Two fermions and an impurity in a one-dimensional trap

Two identical fermions A of mass 4 and an atom B of mass 1 move on a continuous line, each in a harmonic trap with ħ = ω = 1. Pairs repel by gδ(x − x′), with g(AB) = 5. E is the lowest level of odd parity of the internal motion, without the centre of mass's ½.

Bounds are rounded outwards (lower ones down, upper ones up). Gaps come from the printed numbers.

In mass-scaled coordinates this is a plane oscillator, where a pair of reduced mass μ makes a δ line of strength γ = g√μ: 5√(4/5) = 4.4721 for AB. Each ordering fills a wedge of angle φ, with cos²φ = 2 × (4/5)/4² = 1/10 (71.57°) for AAB and cos²φ = (4/5) × (4/5)/1² = 16/25 (36.87°) for ABA. Free levels are 2, 4, 4, 6, 6, 6, 8, 8, …, and hard cores on all three pairs give 1 + 180°/71.57° in AAB, so 2 ≤ E ≤ 3.516.

In the free state with (0, 1) quanta along and across AA, √π V = 2 × 4.4721 × 9/10 ≈ 8.050, so first order estimates 2 + 8.050/√π = 6.542, beyond even the hard-core value.

Weinstein weakens each line by letting it act on only n Hermite modes. With G their free resolvent, each negative eigenvalue of 1/γ + G(ε) is a level lifted above ε. Take ε = 3.26 and the mode x exp(−x²/2), which leaves 1.76 for the motion across. On one line G = Γ(−0.63)/2Γ(−0.13) = 0.2267. Between lines whose directions differ by θ, √π G = Σⱼ C(2j, j) 4⁻ʲ cos²ʲ⁻¹θ (cos²θ − 2j sin²θ)/(2j + 2 − ε):
AB and the other AB, θ = 180° − 36.87°: −√(16/25) × [−1/1.26 − (1/25)/0.74 − (24/125)/2.74 − (608/3125)/4.74 − 0.161/6.74 + …], so the whole series gives G = 0.4593.
On the normalized difference of the AB modes, 1/γ + G = 0.2236 + 0.2267 − 0.4593 ≈ −0.0090. Of one free level under 3.26, none can stay, so E ≥ 3.26. At 3.31, 0.049 lifts zero of one, too few.

Rayleigh–Ritz with polynomials in each wedge's polar coordinates gives upper bounds. Gaps are relative to the shift from 2, about 1.32.
n | trial functions | lower | upper | gap | time
1 | hard cores | 3.26 | 3.52 | 20% | 50 ms
2 | 12 | 3.317 | 3.338 | 1.6% | 50 ms
4 | 40 | 3.31970 | 3.32004 | 0.026% | 60 ms
8 | 84 | 3.319964 | 3.320008 | 0.0033% | 90 ms
16 | 180 | 3.3199995 | 3.3200062 | 0.00051% | 0.19 s
32 | 288 | 3.3200050 | 3.3200062 | 9.1×10⁻⁵% | 0.51 s
So 3.3200050 ≤ E ≤ 3.3200062.

The same methods enclose the other low levels of this symmetry.
level | free | bounds (lower at n = 8) | all cores hard
second | 4 | [5.023202, 5.023227] | 3 + 180°/71.57° ≈ 5.515 in AAB
third | 4 | [5.30458, 5.30476] | 1 + 180°/36.87° ≈ 5.882 in ABA
fourth | 6 | [6.003116, 6.003117] | 1 + 360°/71.57° ≈ 6.030 in AAB
fifth | 6 | [6.931602, 6.931681] | 5 + 180°/71.57° ≈ 7.515 in AAB
sixth | 6 | [7.28151, 7.28198] | 3 + 180°/36.87° ≈ 7.882 in ABA

Scaling all couplings:
g(AB) | lower at n = 16 | upper
0.5 | 2.3920738 | 2.3920743
2.5 | 3.1074175 | 3.1074231
10 | 3.4234292 | 3.4234361
50 | 3.4980107 | 3.4980177